Pairing of 37 active nucleons in orbits of a spherical Nilsson potential: quasi-spin bounds

Above a frozen core, the model keeps five levels (2p3/2, 2p1/2, 0j15/2, 0i11/2, 1g9/2) at ε = 0, 1.4, 1.9, 2.3, 3.4 MeV, with room for 2, 1, 8, 6, 5 time-reversed pairs. Of the 37 nucleons, one in 1g9/2 stays unpaired (seniority 1), and its fixed energy 3.4 is left out. With p_j pairs in level j, and S₊ = Σ S_j₊ creating a pair in any state,
H = 2.8 p₂ + 3.8 p₃ + 4.6 p₄ + 6.8 p₅ − G S₊S₋, G = 0.8 MeV.
Bound the lowest energy E in this sector.

Bounds are rounded outwards (lower ones down, upper ones up), and the terms that go into them to the safe side. Gaps come from the printed numbers, unless stated otherwise.

Blocking leaves Ω = 2, 1, 8, 6, 4 places for 18 pairs. The levels are quasi-spins 1, 1/2, 4, 3, 2, with S_j₊S_j₋ = p_j(Ω_j − p_j + 1). The Fermi sea p = (2, 1, 8, 6, 1) gives E ≤ 67.6 − 0.8·(2·1 + 1·1 + 8·1 + 6·1 + 1·4) = 50.8. The total quasi-spin is ≤ 21/2, so its Casimir gives S₊S₋ ≤ 18·4 = 72 and E ≥ 67.6 − 0.8·72 = 10. The state φ that attains 72 fills each level to 6/7, and has energy (6/7)·88 − 57.6 ≤ 17.9.

Cauchy–Schwarz. Here the hole ordering S₊S₋ = S₋S₊ + 15 does better. With weights w = 0.076, 0.044, 0.359, 0.294, 0.227 of sum 1, S₋S₊ ≤ Σ S_j₋S_j₊/w_j, so H ≥ Σ f_j(p_j) − 12 with convex f_j:
f₁ = −(0.8/0.076)(p + 1)(2 − p), increments 0, 21.1
f₂ = 2.8 p − (0.8/0.044)(p + 1)(1 − p), increments 21.0
f₃ = 3.8 p − (0.8/0.359)(p + 1)(8 − p), increments −9.6, −5.1, −0.7, 3.8, 8.3, 12.7, 17.2, 21.6
f₄ = 4.6 p − (0.8/0.294)(p + 1)(6 − p), increments −6.3, −0.8, 4.6, 10.0, 15.5, 20.9
f₅ = 6.8 p − (0.8/0.227)(p + 1)(4 − p), increments −0.2, 6.8, 13.8, 20.9
The 18 smallest increments end at 20.9 (next: 21.0) and give p = (1, 0, 7, 6, 4), so E ≥ −21.06 − 18.19 + 8.77 + 27.6 + 27.2 − 12 ≥ 12.32.

Two-level pieces. Write H as a sum of four pieces, each with one step of the spectrum and a share of G, so that E is at least the sum of their minima. With q pairs above level k, a piece is tridiagonal in q, for two quasi-spins that Perron–Frobenius makes maximal.
k | piece | quasi-spins | q | lowest ≥
1 | 2.8 q − 0.2 S₊S₋ | 1, 19/2 | 16 to 18 | 30.903
2 | 1 q − 0.096 S₊S₋ | 3/2, 9 | 15 to 18 | 8.391
3 | 0.8 q − 0.144 S₊S₋ | 11/2, 5 | 7 to 10 | −3.654
4 | 2.2 q − 0.36 S₊S₋ | 17/2, 2 | 1 to 4 | −18.684
Piece 1 has diagonal (31.6, 37, 43.2) and off-diagonal −0.2·(√102, √72). Shifted by −30.903, its pivots are 0.697, 0.243, 0.46 > 0.
Piece 2 has diagonal (8.952, 11.008, 13.448, 16.272) and off-diagonal −0.096·(12, √136, √54). Shifted by −8.391, its pivots are 0.561, 0.251, 0.0713, 0.90 > 0.
Piece 3 has diagonal (−0.016, 0.064, 0.72, 1.952) and off-diagonal −0.144·(√264, √360, √270). Shifted by 3.654, its pivots are 3.64, 2.21, 1.00, 0.014 > 0.
Summing all four, E ≥ 16.956.

Schur complement. The state φ draws 18 of 21 places without replacement, so its energy variance is (18·3/20)·[435.28/21 − (88/21)²] ≤ 8.553. Orthogonal to φ the quasi-spin is ≤ 19/2, so S₊S₋ ≤ 17·3 and H ≥ 67.6 − 0.8·51 = 26.8. With φ's energy rounded down, the lower root of (17.828 − E)(26.8 − E) = 8.553 gives E ≥ 16.958.

Barta. No off-diagonal element of H is positive, so E is at least the least local energy Hψ/ψ of any ψ > 0. With the amplitude Π x_j^p_j on each placement of the 18 pairs, Hψ/ψ = Σ 2ε_j p_j − G[18 + (Σ p_j/x_j)(Σ (Ω_j − p_j) x_j)]. For x = 1, 0.8674, 0.82, 0.7822, 0.6783, the five lowest of the 29 fillings p and the highest are
(2, 1, 5, 6, 4): 76.6 − 0.8·(18 + 22.8182·2.46) ≥ 17.2937
(2, 0, 6, 6, 4): 77.6 − 0.8·(18 + 22.88485·2.5074) ≥ 17.2948
(2, 1, 8, 3, 4): 74.2 − 0.8·(18 + 22.64141·2.3466) ≥ 17.2957
(0, 0, 8, 6, 4): 85.2 − 0.8·(18 + 23.32387·2.8674) ≥ 17.2969
(2, 1, 8, 6, 1): 67.6 − 0.8·(18 + 22.05392·2.0349) ≥ 17.2979
(1, 1, 8, 6, 2): 74.4 − 0.8·(18 + 22.52819·2.3566) ≥ 17.5280
So E ≥ 17.2937.

The projected BCS state (S₁₊ + 0.86 S₂₊ + 0.82 S₃₊ + 0.78 S₄₊ + 0.68 S₅₊)¹⁸|blocked⟩/18! has a squared norm of about 0.394, the t¹⁸ coefficient of (1 + t)² (1 + 0.7396 t) (1 + 0.6724 t)⁸ (1 + 0.6084 t)⁶ (1 + 0.4624 t)⁴. It has ⟨p⟩ ≈ 1.81, 0.877, 6.93, 5.12, 3.25 and, from unrounded values, Σ 2ε_j⟨p_j⟩ ≤ 74.48841 and ⟨S₊S₋⟩ ≥ 71.43099, so E ≤ 74.48841 − 0.8·71.43099 ≤ 17.3437. Barta's least and greatest local energies Hψ/ψ for a converged ψ > 0 (29 components, 10 ms) give 17.3433 ≤ E ≤ 17.3434, with ⟨p⟩ ≈ 1.82, 0.879, 6.93, 5.12, 3.25. That upper bound is a gain of 33.4566 MeV on the sea, of which this projected state misses 0.00090%.

The column G = 0.8 gives the gap from each lower bound above to 17.3434, as a share of that gain. The other two use their own gains, and retuned, unrounded bounds.
method | G = 0.2 | G = 0.8 | G = 3.2 | time
Casimir | 144% | 22% | 5.0% | <1 ms
Cauchy–Schwarz | 23% | 15% | 12% | 50 ms
two-level pieces | 16% | 1.2% | 0.069% | 70 ms
Schur | 82% | 1.2% | 0.012% | <1 ms
Barta | 5.5% | 0.15% | 0.0079% | 30 ms